Free energy of a spin-1/2 Heisenberg cluster of seven sites

Quantum spins a, b, c, d, e, f, g of size 1/2 have H = ΣJ S·S′ = a·e + b·c + b·f + c·d + f·g − 2 (c·e + d·g + e·f). With ħ and Boltzmann's constant 1, bound F = −T ln Z at T = 1.

Bounds are rounded outwards (lower ones down, upper ones up), and the gaps between them come from the printed numbers.

There are 2⁷ = 128 states. With X = S(S + 1) = 3/4, the means mₙ of Hⁿ over them are m₁ = 0, m₂ = ΣJ²XX′/3 = (5×(3/4)² + 3×4×(3/4)²)/3 = 51/16 and, with no triangles, m₃ = −ΣJ³XX′/6 = −(5×(3/4)² − 3×8×(3/4)²)/6 = 57/32. Exact integer traces give the next ones as 6549/256, 8445/256, 1206231/4096, 4807635/8192.

Adding angular momenta, a·e ≥ −3/4, c·(b + d) ≥ −1, f·(b + g) ≥ −1, −2 e·(c + f) ≥ −1 and −2 d·g ≥ −1/2, so H ≥ −17/4. Likewise a·e ≤ 1/4, c·(b + d) ≤ 1/2, f·(b + g) ≤ 1/2, −2 e·(c + f) ≤ 2 and −2 d·g ≤ 3/2, so H ≤ 19/4.

Z/128 is the mean over the spectrum of φ(x) = exp(−x), whose derivatives alternate in sign. A Gauss, Radau or Lobatto rule replaces the spectrum by a few weighted nodes with the same first K moments. It fixes none, one or both of those two ends as nodes, and the others are the roots of an orthogonal polynomial. By Hermite's remainder it overestimates Z if it has a node at −17/4, and otherwise underestimates it.
K = 2: Radau gives (3/20) φ(−17/4) + (17/20) φ(3/4) ≈ 10.52 + 0.40, so F ≥ −7.243.
   Radau gives (361/412) φ(−51/76) + (51/412) φ(19/4) ≈ 1.714 + 0.001, so F ≤ −5.391.
K = 3: Lobatto gives (379/4612) φ(−17/4) + 0.8423 φ(−3/272) + (391/5180) φ(19/4) ≈ 5.761 + 0.852 + 0.001, so F ≥ −6.742.
   Gauss, from the roots of 272x² − 152x − 867, gives 0.57731 φ(−1.5277) + 0.4227 φ(2.087) ≈ 2.660 + 0.052, so F ≤ −5.849.
K = 4: Radau, from the roots of 6256x² − 10472x − 14709, gives 0.03664 φ(−17/4) + 0.6679 φ(−0.9099) + 0.2955 φ(2.584) ≈ 2.569 + 1.659 + 0.022, so F ≥ −6.299.
   Radau, from the roots of 6064x² + 4408x − 14097, gives 0.42526 φ(−1.9309) + 0.5383 φ(1.204) + 0.03642 φ(19/4) ≈ 2.932 + 0.161 + 0.0003, so F ≤ −5.981.
K = 5: Lobatto, from the roots of 920400x² − 375992x − 2151183, gives 0.02265 φ(−17/4) + 0.5464 φ(−1.338) + 0.4061 φ(1.747) + 0.02487 φ(19/4) ≈ 1.588 + 2.083 + 0.071 + 0.0002, so F ≥ −6.172.
   Gauss, from the roots of x³ − 0.9021x² − 7.522x + 1.094, gives 0.2559 φ(−2.409) + 0.5756 φ(0.1434) + 0.1685 φ(3.168) ≈ 2.846 + 0.499 + 0.007, so F ≤ −6.061.
K = 6: Radau, from the roots of x³ − 2.3821x² − 5.0443x + 4.5739, gives 0.01320 φ(−17/4) + 0.3897 φ(−1.808) + 0.4784 φ(0.7316) + 0.1187 φ(3.458) ≈ 0.925 + 2.376 + 0.230 + 0.004, so F ≥ −6.115.
   Radau, from the roots of x³ + 0.747225x² − 6.32265x − 2.73996, gives 0.17062 φ(−2.7082) + 0.5528 φ(−0.4242) + 0.2610 φ(2.385) + 0.01559 φ(19/4) ≈ 2.560 + 0.845 + 0.024 + 0.0001, so F ≤ −6.084.

Twenty traces took <0.01 s. Gaps are relative to −T ln 128 − F, which is 1.24 at the last row's midpoint, and K = 11 is skipped.
K | F ≥ | F ≤ | gap
6 | −6.115 | −6.084 | 2.5%
7 | −6.1009 | −6.0928 | 0.65%
8 | −6.0960 | −6.0943 | 0.14%
9 | −6.09537 | −6.09502 | 0.028%
10 | −6.095129 | −6.095079 | 0.0040%
12 | −6.0951037 | −6.0951025 | 9.7×10⁻⁵%
For the lower bound at K = 6, the bond-by-bond floor −21/4 gives −6.133, and the floor −3.65 from a certified diagonalization gives −6.106.

The susceptibility has χT = tr M²e^(−H/T)/Z, with M = ΣSᶻ. The same rules bound that trace, on the spectrum weighted by M², and it is divided by the opposite bound on Z. The mean of M² over all states is ΣX/3 = 7/4, that of M²H is (2/9)ΣJXX′ = −1/8, and higher powers of H give 253/64, 37/16, 25491/1024, 72769/2048. With K = 12:
T | F ≥ | F ≤ | χT ≥ | χT ≤
4 | −19.786 | −19.785 | 1.731 | 1.732
2 | −10.413 | −10.412 | 1.626 | 1.627
1 | −6.096 | −6.095 | 1.297 | 1.298
1/2 | −4.382 | −4.380 | 0.747 | 0.750
1/4 | −3.90 | −3.85 | 0.29 | 0.45